Replacing the long-range repulsion in an acyclic C₉H₁₁ radical by a short-range lower bound

The molecule is C₉H₁₁, with the SMILES [CH2]C(=C)C=C(C=C)C=C. Its nine carbons, numbered in that order, have one π orbital each, and the eight bonds are 1–2–3, 4–5–6–7, 8–9, 2–4 and 5–8. The Hamiltonian is H = −t Σ hᵢⱼ + U Σ nᵢ↑nᵢ↓ + Σ Vᵢⱼ(nᵢ − 1)(nⱼ − 1), where hᵢⱼ = Σσ (c†ᵢσ cⱼσ + h.c.) hops along a bond. Here t = 2.4 eV and U = 11.26 eV. The geometry is idealized as flat, with bonds of 1.4 Å and 120° angles; 1–2–4–5, 2–4–5–6, 8–5–6–7 and 4–5–8–9 are trans. The last sum has each pair of atoms once. At r Å apart, Vᵢⱼ is Ohno's form U/√(1 + (Ur/14.4)²) rounded to 0.01 eV, which at the shortest distances gives 7.59 eV at 1.40 Å, 5.25 eV at 2.425 Å and 4.68 eV at 2.80 Å.

E₀ is the lowest energy of this finite Pariser–Parr–Pople model with nine π electrons. How much of the repulsion can a short-range model keep, while staying below it as an operator?

Bounds are rounded outwards (lower ones down, upper ones up), and the uniform repulsion W is rounded down. Errors come from the printed numbers.

Up to one-body terms the repulsion is ½Σᵢⱼ Vᵢⱼnᵢnⱼ, with Vᵢᵢ = U. Some of its rows are:
atom 1: 11.26, 7.59, 5.25, 5.25, 3.67, 2.87, 2.77, 3.28, 2.51
atom 2: 7.59, 11.26, 7.59, 7.59, 5.25, 3.67, 3.28, 4.68, 3.28
atom 3: 5.25, 7.59, 11.26, 5.25, 4.68, 3.28, 2.77, 5.25, 3.67
atom 4: 5.25, 7.59, 5.25, 11.26, 7.59, 5.25, 4.68, 5.25, 3.67
atom 5: 3.67, 5.25, 4.68, 7.59, 11.26, 7.59, 5.25, 7.59, 5.25
atom 6: 2.87, 3.67, 3.28, 5.25, 7.59, 11.26, 7.59, 5.25, 4.68
atom 7: 2.77, 3.28, 2.77, 4.68, 5.25, 7.59, 11.26, 3.67, 3.28
atom 8: 3.28, 4.68, 5.25, 5.25, 7.59, 5.25, 3.67, 11.26, 7.59

Put xᵢ = nᵢ − 1, so that Σxᵢ = 0; all eigenvalues below are on such neutral vectors. If V − W is positive semidefinite on them, dropping ½x·(V − W)x can only lower the energy. This is Onsager's argument, and it leaves the repulsion W and a one-body potential. The simpler model's ground state, tried in the full H, also gives an upper bound. A uniform on-site W can be as large as V's least eigenvalue, 1.859 eV, whose charge pattern is (0.09, −0.34, 0.08, 0.43, −0.62, 0.36, −0.18, 0.34, −0.16). With W = 1.85 eV, the dropped term's mean in H's numerical ground state is spread over V's eigenvectors as follows.

eigenvalue v | ⟨x²⟩ along it | ½(v − 1.85)⟨x²⟩
1.859 | 0.6964 | 0.003
2.369 | 0.5386 | 0.140
3.287 | 0.5981 | 0.430
4.143 | 0.4713 | 0.540
5.778 | 0.2438 | 0.479
7.075 | 0.2263 | 0.591
10.891 | 0.0837 | 0.378
15.209 | 0.0639 | 0.427

A small semidefinite program then chooses, for each of three ranges, a W that is positive semidefinite on neutral vectors and makes that mean nearly least, and V − W ⪰ 0 is checked exactly after rounding. The table has each entry where some W isn't 0.

atom or pair | V | W on-site | W up to one bond | W up to two bonds
1 | 11.26 | 5.58 | 4.95 | 8.55
2 | 11.26 | 0.14 | 4.72 | 7.06
3 | 11.26 | 5.38 | 5.59 | 6.14
4 | 11.26 | 2.84 | 3.86 | 6.59
5 | 11.26 | 0.96 | 3.27 | 5.14
6 | 11.26 | 1.10 | 4.62 | 4.54
7 | 11.26 | 4.39 | 6.21 | 5.82
8 | 11.26 | 1.53 | 2.78 | 4.21
9 | 11.26 | 4.57 | 5.97 | 6.22
1–2 | 7.59 | 0 | 1.52 | 4.54
2–3 | 7.59 | 0 | 1.91 | 3.08
2–4 | 7.59 | 0 | 1.24 | 3.59
4–5 | 7.59 | 0 | 0.67 | 2.28
5–6 | 7.59 | 0 | 1.14 | 1.61
5–8 | 7.59 | 0 | 0.63 | 1.76
6–7 | 7.59 | 0 | 1.93 | 1.84
8–9 | 7.59 | 0 | 1.18 | 1.88
1–3 | 5.25 | 0 | 0 | 1.96
1–4 | 5.25 | 0 | 0 | 2.18
2–5 | 5.25 | 0 | 0 | 0.57
3–4 | 5.25 | 0 | 0 | 1.36
4–6 | 5.25 | 0 | 0 | 0.10
4–8 | 5.25 | 0 | 0 | 0.65
5–7 | 5.25 | 0 | 0 | 0.05
5–9 | 5.25 | 0 | 0 | 0.36
6–8 | 5.25 | 0 | 0 | 0.12

Each interacting model's energy is certified by Barta's inequality in Lieb's cone of spin-reflection-positive states, in about 0.2 s. The best determinant found gives −16.031 eV, which is 1.190 eV above the last row's upper bound. Errors are measured from that bound, as shares of this correlation energy.

W | largest eigenvalue of V − W | dropped term's mean in H's state | Σ⟨nᵢ↑nᵢ↓⟩ in the simpler model | E₀ ≥ | E₀ ≤ | lower bound's error
none (Hartree) | 15.21 | 5.691 | 2.12 | −24.421 | −15.438 | 605%
uniform on-site | 13.36 | 2.988 | 1.82 | −20.778 | −16.492 | 299%
on-site | 12.53 | 1.925 | 1.63 | −19.460 | −16.821 | 188%
up to one bond | 8.14 | 0.892 | 1.55 | −18.198 | −17.120 | 82%
up to two bonds | 4.84 | 0.517 | 1.51 | −17.769 | −17.187 | 46%
all of V | 0.00 | 0.000 | 1.46 | −17.222 | −17.221 | –

Cutting V off in the fluctuations x, while keeping the one-body potential, isn't safe. Taking U alone or U and the bonds' Vᵢⱼ as W leaves least eigenvalues of −9.40 and −10.47 eV in V − W, and gives energies of about −9.867 and −19.160 eV, the first of which is above E₀.